Classical Heisenberg spins on the pyrochlore lattice, with J₁ and J₂

The infinite pyrochlore lattice has sites (0,0,0), (1,1,0), (1,0,1), (0,1,1), repeated with periods (2,2,0), (2,0,2) and (0,2,2), with metric R² = x² + y² + z². Each site has a classical unit vector S in three dimensions, and H = Σ J Sᵢ·Sⱼ, counting each pair once, with couplings labelled by symmetry class.

class | R² | example | pairs per site
1 | 2 | (0,0,0) to (1,1,0) | 3
2 | 6 | (0,0,0) to (2,−1,1) | 6

Bound the ground-state energy per site, E₀, for (J₁, J₂) = (−4, 1), (4, 3), (3, 1) and (3, −1).

Decimal bounds are rounded outwards (lower ones down, upper ones up). Gaps come from the printed bounds.

The Luttinger–Tisza method relaxes |S| = 1 on every site to ⟨|S|²⟩ = 1 on average. The energy is then a quadratic form in Fourier modes, so E₀ ≥ min λ(k), where λ is the lowest eigenvalue of Λ = ½ Σ J e^(ik·r), summed over the separations r from one sublattice to another. Here k·r = ux + vy + wz, and the sublattices are those of (0,0,0), (0,1,1), (1,0,1) and (1,1,0). The nonzero upper entries are
Λ₁₂ = J₁ cos(v+w) + J₂(cos(2u+v−w) + cos(2u−v+w))
Λ₁₃ = J₁ cos(u+w) + J₂(cos(u+2v−w) + cos(u−2v−w))
Λ₁₄ = J₁ cos(u+v) + J₂(cos(u−v+2w) + cos(u−v−2w))
Λ₂₃ = J₁ cos(u−v) + J₂(cos(u+v+2w) + cos(u+v−2w))
Λ₂₄ = J₁ cos(u−w) + J₂(cos(u+2v+w) + cos(u−2v+w))
Λ₃₄ = J₁ cos(v−w) + J₂(cos(2u+v+w) + cos(2u−v−w))

Symmetric points of the zone, with some exact eigenvalues, are:
k₁ = (0°, 0°, 0°): −J₁ − 2J₂ (×3), 3J₁ + 6J₂
k₂ = (90°, 0°, 0°): J₁ − 2J₂ (×2), 2J₂ − J₁ (×2)
k₃ = (90°, 45°, 0°): J₁ − 2J₂ (×2), 2J₂ − J₁ (×2)
k₄ = (45°, 45°, 45°): −J₁ (×2), 0, 2J₁

For (−4, 1), in terms of each class's mean C = ⟨Sᵢ·Sⱼ⟩, the energy per site is E = −12C₁ + 6C₂ ≥ −18. A squared sum of the spins a, b, c, … of a cluster is never negative, and averaging it over the cluster's symmetry images constrains these means. Brackets give the classes of its pairs. Elaborate squares can do better than simple ones, but are listed only where they match the best bound from λ.
On the regular tetrahedron a (0,0,0), b (2,2,0), c (2,0,2), d (0,2,2) [bc, bd, cd in a further class 3, with R² = 8; ab, ac, ad in a further class 3′, with R² = 8], ⟨|b + c + d − a|²⟩ = 4 + 6C₃ − 6C₃′, so 2 + 3C₃ − 3C₃′ ≥ 0. On the regular hexagon a (1,1,0), b (2,2,0), c (1,0,1), d (3,2,1), e (2,0,2), f (3,1,2) [ab, ac, bd, ce, df, ef in 1; ad, ae, bc, bf, cf, de in 2; af, be, cd in 3], ⟨|a − b − c + d + e − f|²⟩ = 6 − 12C₁ + 12C₂ − 6C₃, so 1 − 2C₁ + 2C₂ − C₃ ≥ 0. On a (2,1,−1), b (1,2,−1), c (0,0,0), d (1,1,0), e (2,2,0), f (1,0,1), g (0,1,1) [ab, ad, ae, bd, be, cd, cf, cg, de, df, dg, fg in 1; ac, af, bc, bg, ef, eg in 2; ag, bf, ce in 3′], ⟨|a + b + c − 4d + e + f + g|²⟩ = 22 − 36C₁ + 12C₂ + 6C₃′, so 11 − 18C₁ + 6C₂ + 3C₃′ ≥ 0. Adding these three with weights 1, 3 and 1 cancels C₃ and C₃′ and leaves 16 − 24C₁ + 12C₂ ≥ 0, or L₁ = 4 − 6C₁ + 3C₂ ≥ 0. So E + 8 = 2L₁ ≥ 0.
In floating point, λ = −6, −6, −6, −8 at the symmetric points. The least found is −8, at k₄. The eigenvector at (45°, 45°, 45°) would need |S|² = (0, 4/3, 4/3, 4/3) on the sublattices.
Coplanar spins at azimuth k·r + φ on the site at r (one φ for each sublattice), with k = (90°, 30°, 90°), φ = (0°, 180°, 180°, 180°), all at polar angle 90° (as whenever none is given), have C = (2/3, 1/6) and E = −7. Noncoplanar spins, optimized in the 32-site cell with periods (4,4,0), (4,0,4), (0,4,4) (directions not listed), have C = (0.658248, 0) and E ≤ −7.8989. So −8 ≤ E₀ ≤ −7.8989. Relative to the size of the upper bound, the gaps were 128% (bonds) and 1.3% (squares). The lower bound used only ⟨|S|²⟩ = 1, so it holds for every mode. The uniform mode has eigenvalue −6, so at magnetization M, E ≥ −8 + 2M², and a field h ≥ 4, which adds −hM, saturates the spins.

For (4, 3), E = 12C₁ + 18C₂ ≥ −30.
On the tetrahedron a (−1,−1,0), b (0,0,0), c (1,0,1), d (0,1,1) [ab, bc, bd, cd in 1; ac, ad in 2], ⟨|a + b + c + d|²⟩ = 4 + 8C₁ + 4C₂, so L₂ = 1 + 2C₁ + C₂ ≥ 0.
On (2,2,0), (1,0,1), (3,1,2) [all pairs in class 2], ⟨|a + b + c|²⟩ = 3 + 6C₂, so L₃ = 1 + 2C₂ ≥ 0. So E + 12 = 6L₂ + 6L₃ ≥ 0.
Here λ = −10, −2, −2, −4 at the symmetric points. The least found is −31/3, at k = (33.6°, 0°, 0°). A grid of N steps along each reciprocal period misses at most B(2π/N)²/8, where B sums bounds on Λ's second derivatives in those phases. With B = 51/2, the grids N = 8, 64, 8192 (refined only where needed, in interval arithmetic) have the least λ = −10.2349, −10.3333, −31/3, and so prove E₀ ≥ −12.3, −10.365, −10.3334, in 1 s.
Coplanar spins with k = (0°, 0°, 33.6°), φ = (0°, 180°, 180°, 0°) have C = (−0.22195, −0.42611) and E ≤ −10.3333. So −10.3334 ≤ E₀ ≤ −10.3333. The gaps were 190% (bonds), 16% (squares) and 0.00097% (Luttinger–Tisza, all from the grid and rounding).

For (3, 1), E = 9C₁ + 6C₂ ≥ −15.
On the rectangle a (0,0,0), b (2,2,0), c (1,−1,2), d (3,1,2) [ac, bd in 2; ab, cd in 3′; ad, bc in a further class 5, with R² = 14], ⟨|b + d − a − c|²⟩ = 4 + 4C₂ − 4C₃′ − 4C₅, so 1 + C₂ − C₃′ − C₅ ≥ 0. On the regular hexagon a (1,1,0), b (2,2,0), c (1,0,1), d (3,2,1), e (2,0,2), f (3,1,2) [ab, ac, bd, ce, df, ef in 1; ad, ae, bc, bf, cf, de in 2; af, be, cd in 3], ⟨|a − b − c + d + e − f|²⟩ = 6 − 12C₁ + 12C₂ − 6C₃, so 1 − 2C₁ + 2C₂ − C₃ ≥ 0. On a (0,−1,−1), b (−1,0,−1), c (0,0,0), d (1,1,0), e (2,2,0), f (1,0,1), g (0,1,1) [ab, ac, bc, cd, cf, cg, de, df, dg, fg in 1; ad, af, bd, bg, ef, eg in 2; ag, bf, ce in 3′; ae, be in 5], ⟨|a + b + c + 2d + e + f + g|²⟩ = 10 + 28C₁ + 16C₂ + 6C₃′ + 4C₅, so 5 + 14C₁ + 8C₂ + 3C₃′ + 2C₅ ≥ 0. On a (0,0,0), b (1,1,0), c (2,2,0), d (1,0,1), e (0,1,1), f (2,0,2), g (0,2,2) [ab, ad, ae, bc, bd, be, de, df, eg in 1; bf, bg, cd, ce, dg, ef in 2; cf, cg, fg in 3; ac, af, ag in 3′], ⟨|2b + c + 2d + 2e + f + g − a|²⟩ = 16 + 24C₁ + 24C₂ + 6C₃ − 6C₃′, so 8 + 12C₁ + 12C₂ + 3C₃ − 3C₃′ ≥ 0. Adding these four with weights 6, 3, 3 and 1 cancels C₃, C₃′ and C₅ and leaves 32 + 48C₁ + 48C₂ ≥ 0, or L₄ = 2 + 3C₁ + 3C₂ ≥ 0. So E + 5 = 3L₂ + L₄ ≥ 0.
Here λ = −5, −1, −1, −3 at the symmetric points. The least found is −5, at k₁.
Collinear spins with k = (0°, 0°, 0°), φ = (0°, 180°, 180°, 0°) have C = (−1/3, −1/3) and E = −5. So E₀ = −5. The gaps were 200% (bonds) and 0 (squares).

For (3, −1), E = 9C₁ − 6C₂ ≥ −15.
On the regular tetrahedron a (0,0,0), b (1,1,0), c (1,0,1), d (0,1,1) [all pairs in class 1], ⟨|a + b + c + d|²⟩ = 4 + 12C₁, so L₅ = 1 + 3C₁ ≥ 0.
On a (1,1,0), b (2,2,0), c (1,0,1), d (0,1,1), e (2,3,1), f (2,0,2) [ab, ac, ad, be, cd, cf in 1; ae, af, bc, bd, df in 2; bf, de in 3; ce, ef in a further class 4, with R² = 10], ⟨|a − b + c + d − e − f|²⟩ = 6 + 4C₁ − 10C₂, so L₆ = 3 + 2C₁ − 5C₂ ≥ 0. So E + 29/5 = (11/5)L₅ + (6/5)L₆ ≥ 0.
Here λ = −1, −5, −5, −3 at the symmetric points. The least found is −5.2996, at k = (66.1°, 66.1°, 0°). With B = 45/4, the grids N = 8, 64, 8192 have the least λ = −5.2967, −5.2985, −5.2996, and so prove E₀ ≥ −6.17, −5.313, −5.2997, in 3 s. The eigenvector there would need |S|² = (1.77, 0.23, 0.23, 1.77) on the sublattices.
Coplanar spins with k = (0°, 90°, 0°), φ = (0°, 180°, 180°, 0°) have C = (−1/3, 1/3) and E = −5. So −5.2997 ≤ E₀ ≤ −5. The gaps were 200% (bonds), 16% (squares) and 6.0% (Luttinger–Tisza).